Weighted clusters for the transverse-field Ising ferromagnet on the bilayer kagome lattice, J = (−0.5, −1), h = 1.5

Spins 1/2 with Pauli matrices X, Y, Z sit on the infinite bilayer kagome lattice. Its 2D cell has six sites (A1 to A6), and A2(0,1) is A2 shifted by (0,1) cells. Each cell's 15 bonds form two symmetry classes:
class 1, J₁ = −0.5: A1–A2, A1–A2(0,1), A1–A3, A1–A3(−1,1), A2–A3, A2–A3(−1,0), A4–A5, A4–A5(−1,1), A4–A6, A4–A6(0,1), A5–A6, A5–A6(1,0) (in a layer, making separate nets)
class 2, J₂ = −1: A1–A4, A2–A6, A3–A5 (rungs, making dimers)
H = Σ J ZᵢZⱼ − h Σ Xᵢ counts each bond once, with h = 1.5. Bound the ground-state energy per site, e.

Bounds are rounded outwards (lower ones down, upper ones up), and a tiny safety margin can shift even round values. Gaps and percentages come from the printed numbers.

Let z₁, z₂ be the means of ⟨ZZ⟩ over each class and x that of ⟨X⟩ over the sites. Then e = −z₁ − 0.5 z₂ − 1.5 x. A site's X term anticommutes with its half of its bonds, of norm 1.5. Their squares add, so e ≥ −√(1.5² + 1.5²) ≥ −2.1214.

Any state bounds e from above. These repeat a unit along the given cell vectors, perhaps with commuting or disjoint gates on top, so that interval arithmetic can evaluate them on the infinite lattice.
optimized unit | repeated by | e ≤
six unentangled spins | (1,0) (0,1) | −1.875 + 10⁻⁶
six spins with 15 commuting gates exp(−iθSᶻSᶻ), one a bond, in local axes | (1,0) (0,1) | −1.8820
two 12-site clusters | (2,−2) (1,1) | −1.8808
two 12-site clusters joined by eight 3-site gates | (2,−4) (1,0) | −1.8824

For Anderson's cluster bound, spread one cell's total couplings, −6 for z₁, −3 for z₂ and −9 for x, over the matching terms in a cluster, to make an operator W. Averaged over its symmetry copies, ⟨W⟩ = 6e in the ground state, so e ≥ λ/6 for its lowest eigenvalue λ. The weights can be tuned, and other terms added with weights that cancel over equivalent places, since neither changes that average. These are six of 41 clusters tried with tuned weights, each the best trade-off of bound and simplicity in its size range, except IV, picked as a weaker contrast:
I, A1 with four of its five neighbours: A1, A2, A3, A2(0,1), A4
II, a class-1 bond with five of its seven neighbours: A1, A2, A3, A4, A6, A3(−1,0), A3(−1,1)
III, a class-1 triangle with six of its nine neighbours: A1, A2, A3, A4, A5, A1(1,−1), A3(−1,1), A2(1,0), A2(0,1)
IV, A1 with four of its five neighbours and four further sites: A1, A2, A3, A2(0,1), A3(−1,1), A5, A6, A6(0,1), A5(−1,1)
V, a class-2 bond with its eight neighbours: A1, A4, A2, A3, A5, A6, A2(0,1), A6(0,1), A3(−1,1), A5(−1,1)
VI, a square with eight of its ten neighbours: A1, A2, A6, A4, A3, A5, A3(−1,1), A5(−1,1), A2(0,1), A6(0,1), A3(−1,0), A5(−1,0)

The table has certified lower bounds on e, with the number of free weights in brackets. The gap is from a row's best bound to the best trial state's energy, relative to that energy's magnitude, 1.8824.
cluster | sites | bonds by class | equal weights | tuned weights | added pair terms | added three-site terms | gap | seconds
I | 5 | 4+1 | −1.9942 | −1.9201 (7) | −1.9193 (19) | −1.9193 (47) | 2.0% | 0.1
II | 7 | 6+2 | −1.9765 | −1.9009 (6) | −1.8983 (18) | −1.8980 (63) | 0.83% | 0.9
III | 9 | 10+2 | −1.9643 | −1.8914 (9) | −1.8876 (34) | −1.8858 (156) | 0.18% | 42
IV | 9 | 8+4 | −1.9225 | −1.8973 (4) | −1.8945 (17) | −1.8936 (82) | 0.59% | 3
V | 10 | 12+5 | −1.9030 | −1.8880 (3) | −1.8868 (10) | −1.8867 (33) | 0.23% | 2
VI | 12 | 14+6 | −1.9123 | −1.8860 (16) | −1.8847 (80) | not run | 0.12% | 44
On VI, tuned weights close 88% of the gap from −1.9123 and added pair terms 4.3%.

Number the sites of V from 1 to 10. Each row's terms share its weight evenly.
for | terms | equal weight | mean in a ground state of that W | tuned weight
z₁ | 1–3, 1–4, 1–7, 1–9, 2–5, 2–6, 2–8, 2–10 | −4 | 0.725 | −5.6
z₁ | 3–4, 5–6, 7–9, 8–10 | −2 | 0.664 | −0.4
z₂ | 1–2 | −0.6 | 0.808 | −1.8
z₂ | 3–6, 4–5, 7–8, 9–10 | −2.4 | 0.669 | −1.2
x | 1, 2 | −1.8 | 0.436 | −4.7
x | 3, 4, 5, 6, 7, 8, 9, 10 | −7.2 | 0.599 | −4.3
Equal weights let x be 0.436 on site 1 but 0.599 on the equivalent site 3. Tuning gives these two terms the weights −2.4 and −0.54, and both means become 0.544 in a mixture of the tuned W's lowest states. With these rounded weights, interval Cholesky factorization proves W ≥ −11.3278, so e ≥ −1.8880.

That optimum still tells apart operators that the lattice makes equivalent. Added terms equalize the set below, the best of up to four tried, using one of the seven further free weights.
added terms | mean beforehand | weight
Y₁Y₂ | −0.092 | −0.6
Y₃Y₆, Y₄Y₅, Y₇Y₈, Y₉Y₁₀ | −0.074 | 0.6
The six earlier weights are now −6, 0, −4, 1, −7.1, −1.9. With this rounding, W ≥ −11.3221, so e ≥ −1.8871, a gain of 0.0009. The table's −1.8868 comes from a separate certificate, with all ten free weights tuned to seven decimals.

The best lower bound is the table's entry for VI with added pair terms, whose certificate isn't printed. So −1.8847 ≤ e ≤ −1.8824, which is 0.0074 to 0.0097 below the unentangled state's −1.875. Quantum Monte Carlo on 864 sites at temperature 1/10 gives an uncertified −1.8827 ± 0.0005.
uncertified mean | optimum of cluster VI | best trial state | difference × coefficient in e
z₁ | 0.7196 | 0.7304 | −0.0108
z₂ | 0.7317 | 0.7421 | −0.0052
x | 0.5327 | 0.5207 | 0.0180
The last column adds up to 0.0020, which differs from cluster VI's gap of 0.0023 owing to rounding.

Retuning cluster V, without added terms, at other values of h gives these bounds, beside its uncertified means:
h | e ≥ | z₁ | z₂ | x
0 | −1.5001 | 1.00 | 1.00 | 0.00
0.5 | −1.5418 | 0.97 | 0.97 | 0.17
1 | −1.6686 | 0.88 | 0.89 | 0.34
2 | −2.2196 | 0.44 | 0.47 | 0.78
2.5 | −2.6438 | 0.25 | 0.29 | 0.90
3.5 | −3.5868 | 0.12 | 0.17 | 0.97
Used as a trial state at another h, the original ground state has energy e + (−x)(h − 1.5), which can't be below that row's bound. Since e ≤ −1.8824, h = 2 gives x ≤ (−2.2196 + 1.8824)/(−0.5) ≤ 0.675 and h = 1 gives x ≥ (−1.6686 + 1.8824)/0.5 ≥ 0.427.